Bosons with density-assisted hopping on the chain with third neighbours at filling 1/2

Each site of the infinite chain with third neighbours (short bonds join i to i + 1, and long bonds i to i + 3) holds any number of bosons, n = b†b. A site has 2 short bonds and 2 long bonds.
H = −Σ_short K_ij − ½ Σ_long K_ij + Σ u_i, with K_ij = b_i†b_j + (1/8)b_i†(n_i + n_j)b_j + h.c. and u = 3n(n − 1).
Bound e, the lowest energy per site at mean density ⟨n⟩ = 1/2.

Bounds and percentage ranges are rounded outwards (lower ends down, upper ends up). Gaps and other percentages come from the printed numbers.

Anderson's bound writes H as a sum of overlapping cluster Hamiltonians h, each at least its lowest level. A chemical potential handles the density: replacing u by v = u + 1.4n shifts e by 0.7. Each h conserves N = Σ n, so small N can be diagonalized (levels at or near the minimum are rounded down, to certified floors). For the tail of large N, h is bounded by a sum of one-site floors, since K_ij ≤ κ_i + κ_j with κ = (7/8)n + ¼n².
A short bond has h = −K₁₂ + (1/3)(v₁ + v₂). On |1, 1⟩, |2, 0⟩ (symmetrized) it is [14/15, −9/4; −9/4, 44/15]. For N = 0…2 the lowest levels are 0, −0.5334, −0.529. For whole n the floor is 0.75n² − (169/120)n ≥ 0.85n − 91/60 on each end, so h ≥ 0.85N − 91/30, which is at least −0.4834 from N = 3 on.
A long bond has 1/2 times the h of a short bond.
So e ≥ −0.7 − 0.5334 − 0.2667 ≥ −1.501.

For the star of bonds around a site, let h be 0.53u + 0.97n at the centre, plus the mean of 0.31u + 0.65n − K over its 2 short neighbours, plus the mean of 0.16u + 0.29n − 0.5K over its 2 long neighbours. For N = 0…8 the lowest levels are 0, −0.24, −0.339, −0.3404, −0.244, −0.03, 0.315, 0.784, 1.377. For whole n the floor is 1.215n² − 1.9325n ≥ 0.6n − 1.3175 on the centre, 0.34n² − 0.5775n ≥ 0.6n − 0.995 on each of 2 tips and 0.1775n² − 0.31375n ≥ 0.6n − 1.14375 on each of 2 tips, so h ≥ 0.6N − 5.595, which is at least −0.195 from N = 9 on. The stars add up to H with u replaced by u + 1.91n, so e ≥ −0.955 − 0.3404 ≥ −1.296.

Trial states bound e from above. The best Gutzwiller product of one-site states that was found has probabilities P(0), P(1), … ≈ 0.546, 0.410, 0.043, 0.001, <0.001, … with |⟨b⟩| = 0.67. From its unrounded amplitudes, on-site energy 0.284 and hopping −1.473 give e ≤ −1.189. Products of clusters of 2 sites, holding 1/2 of the short bonds, give −1.198. Matrix-product states of bond dimension 2, 4, 8 and 12 give −1.226, −1.232, −1.233 and −1.234.

In the table, a cluster's bonds first have equal weights within a class, each with its share of its ends. Then each u, n and bond gets its own weight. The chemical potential is optimized for every entry. Sectors up to the listed N are certified one by one, on symmetric states, which hold the lowest level by Perron–Frobenius. Two 4-rings on one bond include any other bond among their sites. A double star is a bond and every bond that touches it. 'With all neighbours' adds every adjacent site, and all bonds among them. An asterisk means that the tail's floor is reached, so a higher N could do better. Gaps from the reweighted bounds to −1.234 are relative to T = 1.47, the size of the hopping energy in the matrix-product state.
clusters | sites | N ≤ | states in the largest sector | e ≥ (equal) | e ≥ (reweighted) | gap | seconds
bonds | 2, 2 | 24 | 13 | −1.501 | −1.501 | 18% | 0.2
4-rings | 4, 4 | 6 | 44 | −1.341 | −1.341 | 7.3% | 0.2
4 consecutive sites | 4 | 6 | 44 | −1.342 | −1.341 | 7.3% | 0.06
stars | 5 | 8 | 175 | −1.296 | −1.295 | 4.1% | 0.2
5 consecutive sites | 5 | 8 | 255 | −1.294 | −1.294 | 4.1% | 0.3
two 4-rings on one bond | 6, 6 | 9 | 2002 | −1.295 | −1.292* | 3.9% | 7
6 consecutive sites | 6 | 9 | 1001 | −1.292 | −1.290 | 3.8% | 0.4
7 consecutive sites | 7 | 12 | 9324 | −1.272 | −1.270 | 2.4% | 2
double stars | 8, 8 | 14 | 20726 | −1.280 | −1.270 | 2.4% | 12
8 consecutive sites | 8 | 14 | 58200 | −1.271 | −1.268 | 2.3% | 17
bonds with all neighbours | 8, 8 | 14 | 58200 | −1.272 | −1.268 | 2.3% | 40
9 consecutive sites | 9 | 13 | 101850 | −1.261 | −1.258* | 1.6% | 24

For the 9 consecutive sites, leaving the weights of n, of u or of the bonds unoptimized gives −1.260, −1.261 or −1.261. With all weights free, also making equivalent sites agree on every P(n) up to n = 4 adds nothing visible. Thus −1.258 ≤ e ≤ −1.234, and the Gutzwiller bound is too high by 3.0% to 4.7% of T.

With the hopping scaled by s, using reweighted 7 consecutive sites:
s | e ≥ | Gutzwiller e ≤ | its largest |⟨b⟩|
1/4 | −0.257 | −0.219 | 0.57
1/2 | −0.565 | −0.501 | 0.63
3/4 | −0.907 | −0.831 | 0.66
5/4 | −1.646 | −1.565 | 0.68
As e is concave in s, the true hopping energy at s = 1 is at least (−1.646 + 1.234)/0.25 = −1.648 and at most (−1.234 + 0.565)/0.5 = −1.338.